Three strictly correlated electrons in a dot of 9 squares

In the continuous plane, the density ρ is constant on unit squares, listed with their lowest corners: A (2,0) 0.1, B (0,2) 0.3, C (1,2) 0.6, D (2,2) 0.4, E (0,3) 0.4, F (1,3) 0.6, G (3,3) 0.1, H (0,4) 0.2, J (1,4) 0.3. Pairs at distance d repel with w = 1/d. V is the least mean repulsion of any plan, a joint distribution of the 3 positions with density ρ.

Bounds on V are rounded outwards (lower ones down, upper ones up). Gaps come from the printed numbers.

With ∫rρ = (4.3, 9.4) and ∫r²ρ = 40.20, the mean d² of a pair is at most (40.20 − 106.85/3) ≈ 4.58, which would need a fixed centre of mass. As w is falling and convex in d², V ≥ 1.401.

A plan on cell centres becomes a continuous one, with the same distances, when all particles slide together across their cells. This one gives V ≤ 1.866:
probability | cells | d² | repulsion, rounded
0.1 | ACF | 5, 10, 1 | 0.447 + 0.316 + 1.000 = 1.763
0.3 | BDF | 4, 2, 2 | 0.500 + 0.707 + 0.707 = 1.914
0.1 | CEG | 2, 5, 9 | 0.707 + 0.447 + 0.333 = 1.487
0.3 | CEJ | 2, 4, 2 | 0.707 + 0.500 + 0.707 = 1.914
0.1 | CFH | 1, 5, 2 | 1.000 + 0.447 + 0.707 = 2.154
0.1 | DFH | 2, 8, 2 | 0.707 + 0.354 + 0.707 = 1.768

For a lower bound, take any plan and round each coordinate up or down at random, independently and without bias, to a mesh of spacing h. That adds a variance of h²/6 on average, so if w″ ≤ κ the repulsion rises by at most κh²/6 for each pair and axis, or κh² in all. Lowering 1/d to (3c² − d²)/(2c³) for d < c makes κ = 2/c³. Whatever the plan, each cell's weight goes equally to its corners, giving node occupations m. So for any potential u on the nodes, the rounded plan costs at least the mesh bound, Σmu + min(repulsion − Σu), minimized over all their configurations. For h = 1 and c = 2, with an optimal u rounded:
y = 0, x = 2, 3: m = 0.025, 0.025; u = 0.058, 0
y = 1, x = 2, 3: m = 0.025, 0.025; u = 0.262, 0.13
y = 2, x = 0, 1, 2, 3: m = 0.075, 0.225, 0.25, 0.1; u = 0.376, 0.571, 0.532, 0.3
y = 3, x = 0, 1, 2, 3, 4: m = 0.175, 0.475, 0.4, 0.125, 0.025; u = 0.5, 0.771, 0.726, 0.406, 0.14
y = 4, x = 0, 1, 2, 3, 4: m = 0.15, 0.375, 0.225, 0.025, 0.025; u = 0.459, 0.684, 0.629, 0.365, 0.106
y = 5, x = 0, 1, 2: m = 0.05, 0.125, 0.075; u = 0.257, 0.375, 0.368
Rounded down, Σmu is 1.6952 and the minimum is −0.2672, with particles at (2, 0), (2, 3) and (1, 4).

Finer meshes, with upper bounds from sliding plans across cells of side h (the best of which stands for V in gap/V), give
h | nodes | c | mesh bound | κh², rounded up | V ≥ | V ≤ | gap/V | time
1 | 21 | 2 | 1.428 | 0.250 | 1.178 | 1.866 | 41% | 0.03 s
1/2 | 58 | 1.7 | 1.566 | 0.102 | 1.464 | 1.709 | 15% | 0.08 s
1/3 | 113 | 1.6 | 1.599 | 0.055 | 1.544 | 1.683 | 8.3% | 0.3 s
1/4 | 186 | 1.5 | 1.623 | 0.038 | 1.585 | 1.674 | 5.3% | 0.9 s
1/6 | 386 | 1.4 | 1.642 | 0.021 | 1.621 | 1.668 | 2.8% | 8 s

Averages over the finest plan (uncertified):
one electron in | the others' centre | nearest neighbour
A, around (2.5, 0.5) | (1.2, 3.4) | 2.7
B, around (0.5, 2.5) | (1.7, 3.4) | 1.5
C, around (1.5, 2.5) | (1.4, 3.5) | 1.4
D, around (2.5, 2.5) | (1.0, 3.5) | 1.6
E, around (0.5, 3.5) | (1.9, 2.9) | 1.5
F, around (1.5, 3.5) | (1.3, 2.9) | 1.4
G, around (3.5, 3.5) | (1.1, 3.2) | 2.3
H, around (0.5, 4.5) | (1.6, 2.7) | 1.7
J, around (1.5, 4.5) | (1.4, 2.7) | 1.7